Barta's bound for the XXZ model on a polyhedron of 20 triangles and 6 quadrilaterals

For 18 spins 1/2, H = Σ (−SᵢˣSⱼˣ − SᵢʸSⱼʸ − 0.5 SᵢᶻSⱼᶻ) over 42 bonds: the path 1–2–…–18, 1–4, 1–5, 1–11, 2–10, 2–11, 3–6, 3–10, 4–6, 5–12, 5–13, 5–14, 6–8, 6–14, 7–14, 7–15, 8–10, 9–15, 9–16, 10–16, 11–16, 11–17, 12–17, 13–18, 14–18, 16–18. Bound the lowest energy E with total Sᶻ = 0, and the step from E to the lowest energy with Sᶻ = 1.

Bounds are rounded outwards (lower ones down, upper ones up) unless marked “about”, and the stars' minima are rounded down. Errors and the step's range come from the printed bounds.

Every exchange element is −1/2, though the graph has odd loops, so E ≥ min Hψ/ψ for any ψ > 0 on the 48,620 configurations with 9 spins down. If a counts antiparallel bonds, ψ = 1 has Hψ/ψ = −5.25 − 0.25a. As a is at most 28 and averages 42×2×9×9/(18×17) = 378/17, −12.25 ≤ E ≤ −10.808.

Take ψ = tᵃ with t = 1.04. Exchanging an antiparallel bond's spins adds −½t^(the change in a) to the diagonal energy. The worst configuration at each a:
a | configurations | down spins of the worst | Hψ/ψ
28 | 1728 | {1,3,5,7,9,10,13,14,17} | 1.75 − ½(12 + 14t⁻² + 2t⁻⁴) ≥ −11.577
26 | 6120 | {2,4,7,9…14} | 1.25 − ½(5t² + 11 + 7t⁻² + 3t⁻⁴) ≥ −11.473
24 | 12,748 | {3,4,7,10,11,12,13,15,16} | 0.75 − ½(6t² + 18) ≥ −11.495
22 | 12,348 | {2,3,5,7,9,10,12,13,14} | 0.25 − ½(3t⁴ + 9t² + 5 + 5t⁻²) ≥ −11.184
20 | 9696 | {2,3,5,9,10,12,13,14,15} | −0.25 − ½(2t⁴ + 18t²) ≥ −11.155
18 | 3792 | {2,3,5,6,8,9,10,12,13} | −0.75 − ½(t⁶ + 6t⁴ + 9t² + 2) ≥ −10.760
16 | 1692 | {3,4,5,6,8,9,10,12,13} | −1.25 − ½(14t⁴ + 2t²) ≥ −10.521
14 | 384 | {1,4…9,13,14} | −1.75 − ½(4t⁶ + 4t⁴ + 5t² + t⁻²) ≥ −9.787
12 | 112 | {1…7,14,15} | −2.25 − ½(6t⁶ + 6t⁴) ≥ −9.556
So E ≥ −11.577. Raising t worsens the row a = 24, and lowering it a = 28. Numerically, those values of a hold 32% and 7.2% of the true state's weight.

For comparison, a star of d bonds with Sᶻ = m has its lowest level at −Δ/4 − ½√((d+1)²/4 + (Δ² − 1)m²) if |m| ≤ (d − 1)/2, where Δ = −0.5 is the zz coupling. Its polarized states, at Δd/4, lie higher. H is half the sum of the stars of 4 and 6 bonds around every site, with the minima 0.125 − ½√(2.5² − 0.75×0.5²) and 0.125 − ½√(3.5² − 0.75×0.5²), so E ≥ ½(−12×1.107 − 6×1.612) = −11.478.

The eigenvector certifies −10.96951 ≤ E ≤ −10.96950. Barta's and Rayleigh's bounds, each optimized, with parameters counted after symmetry and errors relative to that upper end:
  tᵃ (1 parameter, 0.1 s): −11.519 (5.0%) and −10.946 (0.21%)
  a factor per bond (4 parameters, 0.1 s): −11.400 (3.9%) and −10.950 (0.18%)
  + pairs at distance 2 (14 parameters, 0.3 s): −11.086 (1.1%) and −10.96903 (0.0043%)
  + all pairs (17 parameters, 0.3 s): −11.021 (0.47%) and −10.96941 (<0.001%)
Rayleigh's best t is about 1.070, and at its unrounded value Barta's bound is about −11.9.

With 8 spins down, such functions give [−10.953, −10.89803]. So by them alone the step lies between −10.953 + 10.96941 = 0.01641 and −10.89803 + 11.021 = 0.12297. That sector's eigenvector certifies [−10.89813, −10.89812], and the two eigenvectors narrow the difference to [0.07137, 0.07139].